Twelve strictly correlated electrons in a dome-shaped cloud with an exponential core

In continuous three-dimensional space, twelve electrons have a density ρ that is the sum of a part ∝ exp(−2r), holding 1.5, and a part ∝ (1 − r²/100) for r < 10, holding 10.5. Pairs at distance d repel with w = 1/d. V is the least mean repulsion of any plan, a joint distribution of the 12 positions with density ρ.

Bounds on V are rounded outwards (lower ones down, upper ones up), and percentages come from the printed numbers unless stated otherwise.

A first bound uses only ∫r²ρ = 1.5·3 + 10.5·(300/7) = 454.5. As Σ_{i<j} d² = 12Σ|r_i|² − |Σr_i|², the mean d² of the 66 pairs is at most (2/11)·454.5 ≈ 82.6, and since w is falling and convex in d², V is at least 66 times w at that d²: V ≥ 7.26.

Upper bounds. The mean number N(r) within r is 1, 2, … at r = 1.56, 2.90, 4.00, 4.80, 5.46, 6.03, 6.56, 7.07, 7.58, 8.12, 8.74. Cut ρ into 2400 thin shells of equal weight, deal them into 200 equally likely configurations, optimize each one's angles and rotate it at random. Placing electrons at N(r) = t, 1 + t, 2 + t, … for 0 < t < 1 gives V ≤ 8.6250, the zigzag t, 2 − t, 2 + t, 4 − t, 4 + t, … gives 8.5922, and annealing the deal gives 8.5903 (9 s).

Lower bounds. Suppose w ≥ g = u(r) + u(r′) + Σ_{l≤L} K_l(r, r′) P_l(cos θ) at all radii and mutual angles θ, where each kernel K_l is positive semidefinite. Summed over all pairs and self-pairs, its term is a sum of squared multipole moments, which average at least those of ρ (zero for l > 0). So V ≥ 11∫ρu + ½∬ρρK₀ − ½Σ∫ρK_l(r, r). A semidefinite program finds g in 20 radial splines, and interval arithmetic checks it everywhere, lowering it slightly where needed. Gaps to the best plan are relative to its repulsion:
L | unknowns | V ≥ | gap | time | g at r = r′ = 6
0 | 210 | 6.5509 | 24% | 6 s | 0.0833
1 | 420 | 8.2198 | 4.3% | 6 s | 0.1174 + 0.0507 cos θ
2 | 630 | 8.4939 | 1.1% | 7 s | 0.1279 + 0.0659 cos θ + 0.0214 P₂
3 | 840 | 8.5780 | 0.14% | 8 s | 0.1347 + 0.0785 cos θ + 0.0358 P₂ + 0.0113 P₃
4 | 1050 | 8.5800 | 0.12% | 12 s | 0.1360 + 0.0808 cos θ + 0.0390 P₂ + 0.0138 P₃ + 0.0021 P₄
6 | 1470 | 8.5801 | 0.12% | 18 s | 0.1360 + 0.0809 cos θ + 0.0392 P₂ + 0.0138 P₃ + 0.0021 P₄
Terms of g under 0.00005 in size are left out.

So 8.5801 ≤ V ≤ 8.5903. What follows is uncertified. In the best plan, multipole fluctuations account for 10% of the unrounded gap (l = 2), 10% (l = 3) and 7% (l = 4). The rest is any other l, w − g on the plan's pairs, and discretization.

The bound's derivative approximates the Kantorovich potential v = δV/δρ; a trap −v would balance the repulsion. The last three columns are averages over the best plan, for an electron at r and for the count within r:
r | N(r) | ρ | v − v(9.5) | r² × outward force | distance to nearest neighbour | count's variance
0.62 | 0.20 | 0.14 | 1.24 | 0.03 | 3.2 | 0.16
1.1 | 0.60 | 0.059 | 1.19 | 0.16 | 3.1 | 0.24
2.6 | 1.78 | 0.0085 | 0.941 | 1.19 | 3.3 | 0.20
4 | 3.00 | 0.0054 | 0.702 | 2.64 | 4.2 | 0.06
4.9 | 4.14 | 0.0048 | 0.560 | 3.68 | 4.8 | 0.33
5.7 | 5.41 | 0.0042 | 0.442 | 4.64 | 5.5 | 0.53
6.4 | 6.69 | 0.0037 | 0.346 | 5.44 | 5.8 | 0.31
7 | 7.86 | 0.0032 | 0.269 | 6.05 | 6.2 | 0.52
7.6 | 9.03 | 0.0026 | 0.197 | 6.65 | 6.5 | 0.33
8.2 | 10.13 | 0.0021 | 0.130 | 7.17 | 6.9 | 0.21
9.1 | 11.45 | 0.0011 | 0.0382 | 7.93 | 7.2 | 0.59
9.5 | 11.82 | 0.00061 | 0 | 8.20 | 7.3 | 0.28

How closely the rounded series for g follow w at r = r′ = 6 (rounded and not yet lowered, they can slightly exceed it):
θ | w | L = 1 | L = 2 | L = 4 | L = 6
15° | 0.6384 | 0.1664 | 0.2108 | 0.2617 | 0.2619
30° | 0.3220 | 0.1613 | 0.1983 | 0.2349 | 0.2351
45° | 0.2178 | 0.1533 | 0.1798 | 0.1996 | 0.1997
60° | 0.1667 | 0.1428 | 0.1582 | 0.1649 | 0.1649
75° | 0.1369 | 0.1305 | 0.1364 | 0.1369 | 0.1368
90° | 0.1179 | 0.1174 | 0.1172 | 0.1173 | 0.1172
105° | 0.1050 | 0.1043 | 0.1023 | 0.1046 | 0.1045
120° | 0.0962 | 0.0921 | 0.0923 | 0.0962 | 0.0961
150° | 0.0863 | 0.0735 | 0.0842 | 0.0860 | 0.0860
180° | 0.0833 | 0.0667 | 0.0834 | 0.0825 | 0.0826

Each program's dual is a relaxed pair distribution. In any plan 12 + 2⟨Σ_{i<j} P_l(cos θ)⟩ is a mean square, but these distributions need to keep it nonnegative only for l ≤ L:
l | L = 1 | L = 2 | L = 4 | L = 6 | plan
1 | 0.4 | 0.1 | 0.1 | 0.1 | 0.1
2 | −49 | 2.0 | 1.6 | 1.6 | 2.1
3 | 26 | −38 | 2.8 | 2.7 | 2.0
4 | 54 | 58 | 1.9 | 2.0 | 3
5 | −5 | 0.5 | 32 | 31 | 32
6 | −16 | 33 | 14 | 16 | 17

Some of the plan's configurations, as radii and angles from the outermost, with their repulsion before rounding:
8.2 at 0°, 8.2 at 98°, 7.8 at 131°, 7.8 at 100°, 7.7 at 129°, 7.7 at 70°, 4.9 at 61°, 4.2 at 149°, 4.2 at 62°, 4.1 at 62°, 2.7 at 120°, 0.46 at 63°: repulsion 8.55
9.2 at 0°, 9.0 at 162°, 8.1 at 86°, 7.1 at 112°, 6.6 at 73°, 6.0 at 115°, 5.8 at 68°, 5.1 at 134°, 4.1 at 56°, 3.9 at 52°, 2.4 at 137°, 0.76 at 67°: repulsion 8.58
8.8 at 0°, 8.7 at 158°, 7.9 at 86°, 7.2 at 108°, 6.9 at 73°, 6.1 at 119°, 6.0 at 69°, 5.3 at 135°, 4.2 at 57°, 3.6 at 52°, 2.1 at 138°, 0.99 at 67°: repulsion 8.61
9.3 at 0°, 8.4 at 157°, 7.6 at 87°, 7.1 at 74°, 6.6 at 110°, 6.4 at 70°, 5.9 at 119°, 5.3 at 135°, 4.4 at 56°, 3.8 at 50°, 1.8 at 136°, 1.2 at 64°: repulsion 8.61
8.3 at 0°, 8.2 at 80°, 7.6 at 145°, 7.4 at 69°, 7.0 at 118°, 6.6 at 75°, 6.1 at 114°, 5.4 at 138°, 4.5 at 63°, 3.4 at 54°, 1.6 at 141°, 1.4 at 63°: repulsion 8.62